Bounds on the spin states of a linear σ bridge between a t₂g¹ ion with an empty e_g orbital and an e_g² ion

The cluster has seven orbitals and five electrons, with model parameters in eV:
- ion A: orbitals xz, yz, xy and z² at ε = −3, with z² raised by 1.5; U = 8, J = 1
- ligand L: orbital z at ε = 0; no interaction
- ion B: orbitals z² and x²−y² at ε = −11; U = 8, J = 1
Each atom has Σ εᵢnᵢ + U Σ nᵢ↑nᵢ↓, plus Kanamori's (U − 5J/2)nᵢnⱼ − 2J Sᵢ·Sⱼ + J(c†ᵢ↑c†ᵢ↓cⱼ↓cⱼ↑ + h.c.) for each pair of its orbitals. The hopping −t Σσ (c†ᵢσ cⱼσ + h.c.) has t = 1 for A(z²)–L(z) and B(z²)–L(z).

E(S) is this finite model's lowest energy with total spin S, measured from −20 eV, the rounded minimum without hopping. Which spin is lowest, and how much of the Hilbert space does a proof need?

Bounds are rounded outwards (lower ones down, upper ones up, after a tiny safety margin that can shift even round values). Unless stated otherwise, differences and percentages come from the printed numbers.

Write n(s) for an atom with n electrons and spin s. The atomic multiplets used below are
- A: 1(1/2) at −3; 2(1) at 0.5; 2(0) at 2.5; 3(1/2) at 10.268 and 13.732
- L: 0 for any filling
- B: 1(1/2) at −11; 2(1) at −17; 2(0) at −15; 3(1/2) at −14

Sort the states of spin S into classes by the multiplet on each atom. If a state's parts have lengths xₖ, then ⟨H⟩ ≥ Σ fₖxₖ² − 2Σ τₖₗxₖxₗ, where fₖ is class k's atomic energy and τₖₗ, for l < k, is the norm of the hopping between two classes. So this comparison matrix's lowest eigenvalue bounds E(S) from below. H also conserves the parity of the electron count in each of {A(z²), L(z), B(z²)}, A(xz), A(yz), A(xy) and B(x²−y²), so each parity sector can have its own matrix, and E(S) is at least the least of their bounds. Numerically a lowest state lies in (odd, even, odd, even, odd) for S = 1/2 and (odd, even, even, odd, odd) for S = 3/2. There the matrix has 24 classes for S = 1/2 and 15 classes for S = 3/2, of which the table lists the main ones.

class | A L B | f | τ to earlier rows, S = 1/2 | τ to earlier rows, S = 3/2 | x² at the bound, S = 3/2 | true weight
1 | 1(1/2) 2(0) 2(1) | 0 | – | – | 0.818 | 0.830
2 | 1(1/2) 2(0) 2(0) | 2 | – | no such state | – | –
3 | 1(1/2) 1(1/2) 3(1/2) | 3 | 1.00 to 1, 1.00 to 2 | 1.00 to 1 | 0.069 | 0.068
4 | 2(1) 1(1/2) 2(1) | 3.5 | 1.22 to 1 | 1.22 to 1 | 0.092 | 0.084
5 | 2(0) 1(1/2) 2(1) | 5.5 | 0.707 to 1 | 0.707 to 1 | 0.011 | 0.011
6 | 2(1) 1(1/2) 2(0) | 5.5 | 1.22 to 2 | – | 0.0002 | 0.0001
7 | 2(1) 0(0) 3(1/2) | 6.5 | 1.00 to 3, 1.22 to 4, 0.707 to 6 | 1.00 to 3, 1.22 to 4, 0.707 to 6 | 0.008 | 0.005
8 | 2(0) 1(1/2) 2(0) | 7.5 | 0.707 to 2 | no such state | – | –
9 | 2(0) 0(0) 3(1/2) | 8.5 | 1.00 to 3, 1.22 to 5, 0.707 to 8 | no such state | – | –
10 | 2(1) 2(0) 1(1/2) | 9.5 | 1.22 to 4, 0.707 to 6 | 1.22 to 4, 0.707 to 6 | 0.001 | 0.0007
11 | 2(0) 2(0) 1(1/2) | 11.5 | 1.22 to 5, 0.707 to 8 | no such state | – | –
12 | 3(1/2) 0(0) 2(1) | 13.268 | 0.563 to 4, 0.325 to 5 | 0.563 to 4, 0.325 to 5 | 0.0002 | 0.0002
13 | 3(1/2) 0(0) 2(1) | 16.732 | 1.09 to 4, 0.628 to 5 | 1.09 to 4, 0.628 to 5 | 0.0005 | 0.0005
14 | 3(1/2) 1(1/2) 1(1/2) | 22.732 | 0.888 to 10, 0.888 to 11, 1.00 to 13 | 0.888 to 10, 1.00 to 13 | <10⁻⁵ | <10⁻⁵
the rest | … | … | … | … | <0.0001 | <0.0001

With their entries unrounded, the whole matrices' lowest eigenvalues are at least −0.8383 and −0.7816. Next, keep all states below a cut in f. Alone they give an upper bound. Keeping their coupling to the rest, whose own block is replaced by floors from its comparison matrix, gives a lower bound. For S = 3/2 the cuts keep 3, 10, 51, 77 and 112 of 224 states. The last row is a verified diagonalization, and the others took 1.3 s in all.

method | E(1/2) | E(3/2)
classes by charge alone | ≥ −1.425 | ≥ −1.157
classes by multiplet | ≥ −0.881 | ≥ −0.783
classes by multiplet and parity | ≥ −0.839 | ≥ −0.782
cut at 1 eV | [−0.839, 0.001] | [−0.782, 0.001]
cut at 3 eV | [−0.839, 0.001] | [−0.782, 0.001]
cut at 6 eV | [−0.774, −0.706] | [−0.782, −0.706]
cut at 10 eV | [−0.750, −0.730] | [−0.763, −0.746]
cut at 16 eV | [−0.744, −0.734] | [−0.758, −0.748]
all states | [−0.7426, −0.7425] | [−0.7571, −0.7570]

For S = 3/2 the multiplet bound in the sector shown misses the last row's upper end by 0.0246 eV, or 3.2% of |E(3/2)|, which measures the gain from hopping. Making the true state's couplings between classes all negative accounts for <0.1% of the unrounded slack; that part is interference around loops of classes. The ground state is a quartet, as the same diagonalization puts the spins not shown at or above 1.88 eV, and the doublet is 14.4 to 14.6 meV higher. Given its upper bound, the rows down to the cut at 10 eV already exclude the other spin shown. Comparing the bounds by multiplet and parity with each other would wrongly favour S = 1/2.

With every hopping scaled, the bound by multiplet and parity and a numerical eigenvector give these brackets.

factor | E(1/2) | E(3/2) | width/|E(3/2)|
0.25 | [−0.05330, −0.05271] | [−0.05297, −0.05280] | 0.32%
0.5 | [−0.2129, −0.2045] | [−0.2081, −0.2058] | 1.1%
1.5 | [−1.805, −1.494] | [−1.620, −1.540] | 5.2%
2 | [−2.998, −2.384] | [−2.636, −2.476] | 6.5%